Bounds on the lowest ²Σ⁺ and ⁴Σ⁺ levels of Be₂H⁶⁺ (line with spacings R and 3R/2, R = 0.8 bohr)

Three electrons move in the continuum around fixed nuclei: H, Be(1) and Be(2) lie on a line in that order, with spacings R and 3R/2, where R = 0.8. In atomic units Ĥ = h₁ + h₂ + h₃ + 1/r₁₂ + 1/r₁₃ + 1/r₂₃, with h = −∇²/2 − 1/r_H − 4/r_Be(1) − 4/r_Be(2). Energies omit the nuclear repulsion, 4/0.8 + 16/1.2 + 4/2 ≈ 20.333. The point group is C∞v, of whose rotations about the z axis only multiples of 45° are used to sort the states. In each of the sectors ²Σ⁺ (totally symmetric) and ⁴Σ⁺, the levels are E₀ ≤ E₁ ≤ …, with each multiplet counted once. Enclose E₀.

Bounds are rounded outwards (lower ones and ρ down, upper ones up). Percentage gaps come from the printed numbers.

The simplest bound unites the centres. With the hydrogen-like g_A = −∇²/2 − 9/r_A, h = (1/9)g_H + (4/9)g_Be(1) + (4/9)g_Be(2), so dropping the repulsion and filling each g's shells gives at least −91.125 for doublets (1s² 2s) and −60.75 for quartets (1s 2s 2p). The states of h below −2.06 are counted by the eigenvalues above 1 of its Birman–Schwinger kernel. Expanding that in 1950 Sturmians, with a bound on the rest, shows that eigenvalue number 28 is at most 0.974, so there are only 27: 9×σ + 5×π + 3×δ + φ. Gaussian orbitals |i⟩ approximate those, and 3×π + 5×σ + δ more allow for correlation. Bounds on their residuals prove h ≥ Σ eᵢ|i⟩⟨i| − 2.06(1 − P), where P projects on all 40. These are the main ones used below, with their radius about the centre of charge, their mean inverse distance from each kind of centre (which shows where they sit) and their e:

orbital | √⟨r²⟩ | ⟨1/r_H⟩ | ⟨1/r_Be(1)⟩ | ⟨1/r_Be(2)⟩ | e
1σ | 0.630 | 1.09 | 3.41 | 1.35 | −12.751
2σ | 0.816 | 0.67 | 1.50 | 3.50 | −11.666
3σ | 1.10 | 1.47 | 1.33 | 1.07 | −5.935
1π | 1.05 | 0.74 | 1.14 | 0.97 | −5.927
4σ | 1.3 | 0.91 | 1.34 | 0.85 | −5.212
5σ | 1.7 | 0.53 | 0.67 | 1.13 | −4.448
1δ | 1.6 | 0.56 | 0.71 | 0.66 | −3.530
6σ | 1.8 | 0.89 | 0.75 | 0.78 | −3.191
1φ | 2.4 | 0.42 | 0.47 | 0.46 | −2.261

Without repulsion a configuration has its bare energy, the sum of its e. Bazley's projection restores part of the repulsion: by Cauchy–Schwarz, 1/r₁₂ is at least the operator that is (Q r₁₂ Q)⁻¹ on a set Q of orbital pairs and 0 elsewhere. One use of it is to split Ĥ into pairs, as half the sum of hᵢ + hⱼ + 2/rᵢⱼ. Each term is then above −22.727 (³Σ⁺) as a triplet and −22.964 (¹Σ⁺) as a singlet. That gives (3/4)(−22.727 − 22.964) ≥ −34.269 for doublets, which have on average 3/2 pairs of each kind, and (3/2)(−22.727) ≥ −34.091 for quartets, whose three pairs are all triplets. With the three projected repulsions kept together, a state with an electron outside P is only known to lie above the other two electrons' bound plus that electron's −2.06. That is a ceiling on the bounds, at −24.011 − 2.06 = −26.071 for doublets and −23.565 − 2.06 = −25.625 for quartets. With all pairs in Q, the sectors with the lowest bounds are:

sector | lowest configuration | bare | configurations | E₀ ≥
²Σ⁺ | (1σ)² 2σ | −12.751 − 12.751 − 11.666 = −37.168 | 2368 | −33.288
²Π | (1σ)² 1π | −12.751 − 12.751 − 5.927 = −31.429 | 3464 | −28.069
²Δ | (1σ)² 1δ | −12.751 − 12.751 − 3.530 = −29.032 | 2650 | −26.292
²Φ | (1σ)² 1φ | −12.751 − 12.751 − 2.261 = −27.763 | 1861 | ceiling
⁴Σ⁺ | 1σ 2σ 3σ | −12.751 − 11.666 − 5.935 = −30.352 | 984 | −27.693
⁴Π | 1σ 2σ 1π | −12.751 − 11.666 − 5.927 = −30.344 | 1632 | −27.665
⁴Δ | 1σ 2σ 1δ | −12.751 − 11.666 − 3.530 = −27.947 | 1220 | −25.856
⁴Φ | 1σ 2σ 1φ | −12.751 − 11.666 − 2.261 = −26.678 | 855 | ceiling

The next bare energies in ²Σ⁺ are 1σ (2σ)² at −36.083, (1σ)² 3σ at −31.437 and (1σ)² 4σ at −30.714. The next bare energies in ⁴Σ⁺ are 1σ 2σ 4σ at −29.629, 1σ 2σ 5σ at −28.865 and 1σ 2σ 6σ at −27.608. With Q limited to pairs of the lowest orbitals (35 s in all), the ceiling and the first two levels' bounds are:

orbitals | ²Σ⁺ ceiling | E₀ ≥ | E₁ ≥ | ⁴Σ⁺ ceiling | E₀ ≥ | E₁ ≥
2 | −26.179 | −33.681 | −32.674 | −25.680 | −29.556 | −28.833
3 | −26.165 | −33.637 | −32.588 | −25.659 | −28.812 | −28.048
5 | −26.159 | −33.629 | −32.586 | −25.659 | −28.812 | −28.048
7 | −26.140 | −33.543 | −32.508 | −25.650 | −27.850 | −27.308
12 | −26.138 | −33.529 | −32.471 | −25.646 | −27.826 | −27.295
18 | −26.129 | −33.509 | −32.460 | −25.645 | −27.799 | −27.263
27 | −26.128 | −33.499 | −32.449 | −25.643 | −27.793 | −27.260
33 | −26.107 | −33.445 | −32.367 | −25.633 | −27.728 | −27.223
40 | −26.071 | −33.288 | −32.201 | −25.625 | −27.693 | −27.164

For a normalized ψ of K symmetrized correlated Gaussians, λ = ⟨Ĥ⟩ is an upper bound and r = (Ĥ − λ)ψ is the residual. If λ < ρ ≤ E₁, then (Ĥ − E₀)(Ĥ − ρ) ≥ 0, which gives Temple's E₀ ≥ λ − ‖r‖²/(ρ − λ). Even with half its kinetic energy, h is certified to stay above −23. So with T the electrons' kinetic energy and any s > 0, Ĥ + c ≥ (T + s)/2 for c = 69 + s/2. Dividing the product by Ĥ + c discounts the residual's short wavelengths, and gives the weighted bound E₀ ≥ λ − μ(ρ + c)/(ρ − λ) for a certified μ ≥ 2⟨r|(T + s)⁻¹|r⟩. Both norms are rounded up far enough to cover the rounding of λ.

²Σ⁺ has ρ = −32.21, s = 20 and c = 79:

K | λ | ‖r‖² | μ | Temple's bound | weighted bound | seconds
4 | −32.461 | 176 | 0.809 | −733.7 | −183.271 | 0.3
8 | −32.793 | 116 | 0.252 | −231.8 | −53.018 | 0.7
16 | −32.977 | 101 | 0.170 | −164.7 | −43.348 | 1.5
32 | −33.049 | 62.2 | 0.0529 | −107.2 | −36.000 | 3.8
64 | −33.070 | 33.0 | 0.0145 | −71.5 | −33.859 | 12
128 | −33.076 | 16.2 | 0.00335 | −51.8 | −33.258 | 45
256 | −33.0778 | 7.93 | 0.000620 | −42.22 | −33.1113 | 150

In the last row ρ − λ = 0.8678, so the weighted bound subtracts 0.000620·46.79/0.8678 ≤ 0.0335.

⁴Σ⁺ has ρ = −27.164, s = 20 and c = 79:

K | λ | ‖r‖² | μ | Temple's bound | weighted bound | seconds
4 | −26.910 | 134 | 0.710 | no bound | no bound | 0.3
8 | −27.304 | 111 | 0.383 | −820.2 | −169.113 | 0.5
16 | −27.518 | 72.0 | 0.165 | −231.0 | −51.679 | 1.2
32 | −27.611 | 51.7 | 0.0662 | −143.3 | −35.288 | 3.0
64 | −27.644 | 33.3 | 0.0197 | −97.1 | −29.772 | 10
128 | −27.652 | 16.1 | 0.00482 | −60.7 | −28.164 | 37
256 | −27.654 | 8.06 | 0.00109 | −44.2 | −27.770 | 150

In the last row ρ − λ = 0.490, so the weighted bound subtracts 0.00109·51.836/0.490 ≤ 0.116.

Here are the lower bounds together. In brackets is each one's gap to the best upper bound, relative to the ionization energy (the ion's ground energy, from a separate trial function, less this level's upper bound: −23.962 + 33.077 = 9.115 for ²Σ⁺) and the mean electron repulsion (2.517 for ⁴Σ⁺).

method | ²Σ⁺ | ⁴Σ⁺
united centres | −91.125 (637%) | −60.75 (1315%)
bare | −37.168 (45%) | −30.352 (107%)
pairs | −34.269 (13%) | −34.091 (256%)
Bazley, 40 orbitals | −33.288 (2.3%) | −27.693 (1.5%)
Temple | −42.22 (100%) | −44.2 (657%)
weighted | −33.1113 (0.37%) | −27.770 (4.6%)
E₀ ∈ | [−33.1113, −33.0778] | [−27.693, −27.654]

⁴Σ⁺ − ²Σ⁺ is in [5.3848, 5.4573], and the first row whose bound on ⁴Σ⁺ proves that order is "bare". Adding at least 20.333 for the centres puts ²Σ⁺ above −12.779, at least 8.818 above separated ground-state Be²⁺ + Be³⁺ + H⁺ (at most −(4 − 5/16)² − 8 ≤ −21.597, by a screened 1s² trial function). Adding at least 20.333 for the centres puts ⁴Σ⁺ above −7.360, at least 9.140 above separated ground-state Be³⁺ + Be³⁺ + H (−8 − 8 − 1/2 = −16.5). The lowest doublet is ²Σ⁺, as the same methods give ²Π ≥ −28.069, ²Δ ≥ −26.292 and at least −26.071 in every other sector. With only ⁴Π ≥ −27.665 from Bazley's projection, this does not prove ⁴Σ⁺ to be the lowest quartet. The last trial functions have these means, which are not bounds (Σ runs over the electrons or their pairs, and equivalent centres are averaged):

state | kinetic energy | r₁₂ | Σ1/rᵢⱼ | Σ1/r_H | Σ1/r_Be(1) | Σ1/r_Be(2)
²Σ⁺ | 21.677 | 1.05 | 3.916 | 2.853 | 7.799 | 6.155
⁴Σ⁺ | 19.797 | 1.44 | 2.517 | 3.432 | 6.056 | 5.578